Anticommutation bounds for the Γ model on a 14-site fragment of the honeycomb lattice

With Pauli matrices X, Y, Z on 14 sites, H is the sum of
YᵢZⱼ + ZᵢYⱼ on i–j = 1–3, 4–5, 7–9, 8–10, 11–13, 12–14
XᵢZⱼ + ZᵢXⱼ on i–j = 3–4, 5–6, 10–11
XᵢYⱼ + YᵢXⱼ on i–j = 2–4, 5–7, 6–8, 9–10, 11–12
Bound its lowest eigenvalue E₀.

Bounds, including those on the stars' eigenvalues, are rounded outwards (lower ones down, upper ones up). Percentages come from the printed bounds.

The 28 terms alone give E₀ ≥ −28×1 = −28. If strings P anticommute in pairs, (Σ cP)² = Σ c². Split H into such groups, and add up their minima:
  Y₄Z₅ + X₃Z₄ + Y₂X₄ ≥ −√3
  Z₄Y₅ + Z₃X₄ + X₂Y₄ ≥ −√3
  Y₇Z₉ + Y₅X₇ ≥ −√2
  Z₇Y₉ + X₅Y₇ ≥ −√2
  Y₈Z₁₀ + X₉Y₁₀ ≥ −√2
  Z₈Y₁₀ + Z₁₀X₁₁ + Y₉X₁₀ ≥ −√3
  Y₁₁Z₁₃ + X₁₀Z₁₁ + X₁₁Y₁₂ ≥ −√3
  Y₁₂Z₁₄ + Y₁₁X₁₂ ≥ −√2
  X₅Z₆ + X₆Y₈ ≥ −√2
  Z₅X₆ + Y₆X₈ ≥ −√2
  the 4 terms left, one by one, ≥ −4
So E₀ ≥ −4×1 − 4×√3 − 6×√2 ≥ −19.414.

Halving some terms between two groups does better:
  Y₁Z₃ + 0.5X₃Z₄ ≥ −√1.25
  Z₁Y₃ + 0.5Z₃X₄ ≥ −√1.25
  0.5Y₄Z₅ + 0.5X₃Z₄ + Y₂X₄ ≥ −√1.5
  0.5Y₄Z₅ + 0.5X₅Z₆ + 0.5Y₅X₇ ≥ −√0.75
  0.5Z₄Y₅ + 0.5Z₃X₄ + X₂Y₄ ≥ −√1.5
  0.5Z₄Y₅ + 0.5Z₅X₆ + 0.5X₅Y₇ ≥ −√0.75
  0.5Y₇Z₉ + 0.5Y₅X₇ ≥ −√0.5
  0.5Y₇Z₉ + 0.5Y₉X₁₀ ≥ −√0.5
  0.5Z₇Y₉ + 0.5X₅Y₇ ≥ −√0.5
  0.5Z₇Y₉ + 0.5X₉Y₁₀ ≥ −√0.5
  0.5Y₈Z₁₀ + 0.5X₁₀Z₁₁ + 0.5X₉Y₁₀ ≥ −√0.75
  0.5Y₈Z₁₀ + 0.5Y₆X₈ ≥ −√0.5
  0.5Z₈Y₁₀ + 0.5Z₁₀X₁₁ + 0.5Y₉X₁₀ ≥ −√0.75
  0.5Z₈Y₁₀ + 0.5X₆Y₈ ≥ −√0.5
  Y₁₁Z₁₃ + 0.5X₁₀Z₁₁ + 0.5X₁₁Y₁₂ ≥ −√1.5
  Z₁₁Y₁₃ + 0.5Z₁₀X₁₁ + 0.5Y₁₁X₁₂ ≥ −√1.5
  Y₁₂Z₁₄ + 0.5Y₁₁X₁₂ ≥ −√1.25
  Z₁₂Y₁₄ + 0.5X₁₁Y₁₂ ≥ −√1.25
  0.5X₅Z₆ + 0.5X₆Y₈ ≥ −√0.5
  0.5Z₅X₆ + 0.5Y₆X₈ ≥ −√0.5
So E₀ ≥ −4×√1.25 − 4×√1.5 − 4×√0.75 − 8×√0.5 ≥ −18.493.

Or split H into stars, each with half of each of one site's bonds. Their lowest eigenvalues are at least −1 for {1,2,13,14}, −1.367 for {3,6,7,8,9,12} and −1.708 for {4,5,10,11}, so E₀ ≥ −19.034.

From above, take a stabilizer state with Y₁Z₃ = Z₁Y₃ = Y₁₁Z₁₃ = Z₁₁Y₁₃ = Y₁₂Z₁₄ = Z₁₂Y₁₄ = X₂Y₄ = Y₂X₄ = X₅Y₇ = Y₅X₇ = X₆Y₈ = Y₆X₈ = X₉Y₁₀ = Y₉X₁₀ = −1. The other 14 terms average 0, as each anticommutes with one of these (Y₄Z₅ with Y₂X₄, Z₄Y₅ with X₂Y₄, Y₇Z₉ with Y₅X₇, Z₇Y₉ with X₅Y₇, Y₈Z₁₀ with Y₆X₈, Z₈Y₁₀ with X₆Y₈, X₃Z₄ with Y₁Z₃, Z₃X₄ with Z₁Y₃, …). So E₀ ≤ −14×1 = −14.

A Lanczos vector on 16,384 states certifies E₀ ≤ −16.69249. Relative to that upper bound, the groups are 11% off, the stars 14% and the stabilizer state 16%. A moment bound minimizes ⟨H⟩ requiring only ⟨O†O⟩ ≥ 0, for O in the span of 1 and:
  the 42 single Paulis (819 moments after symmetry, 0.3 s): no gain over −28
  the 28 terms, knowing only which anticommute (Lovász): E₀ ≥ −18.416, 10% off
  the terms, with their true products (352 moments): E₀ ≥ −18.416, 10% off

Uncertified means of each type of term:
term | Lovász | last relaxation | a ground state
YZ | −0.743 | −0.743 | −0.729
ZY | −0.743 | −0.743 | −0.680
XZ | −0.501 | −0.501 | −0.391
ZX | −0.501 | −0.501 | −0.452
XY | −0.649 | −0.649 | −0.593
YX | −0.649 | −0.649 | −0.548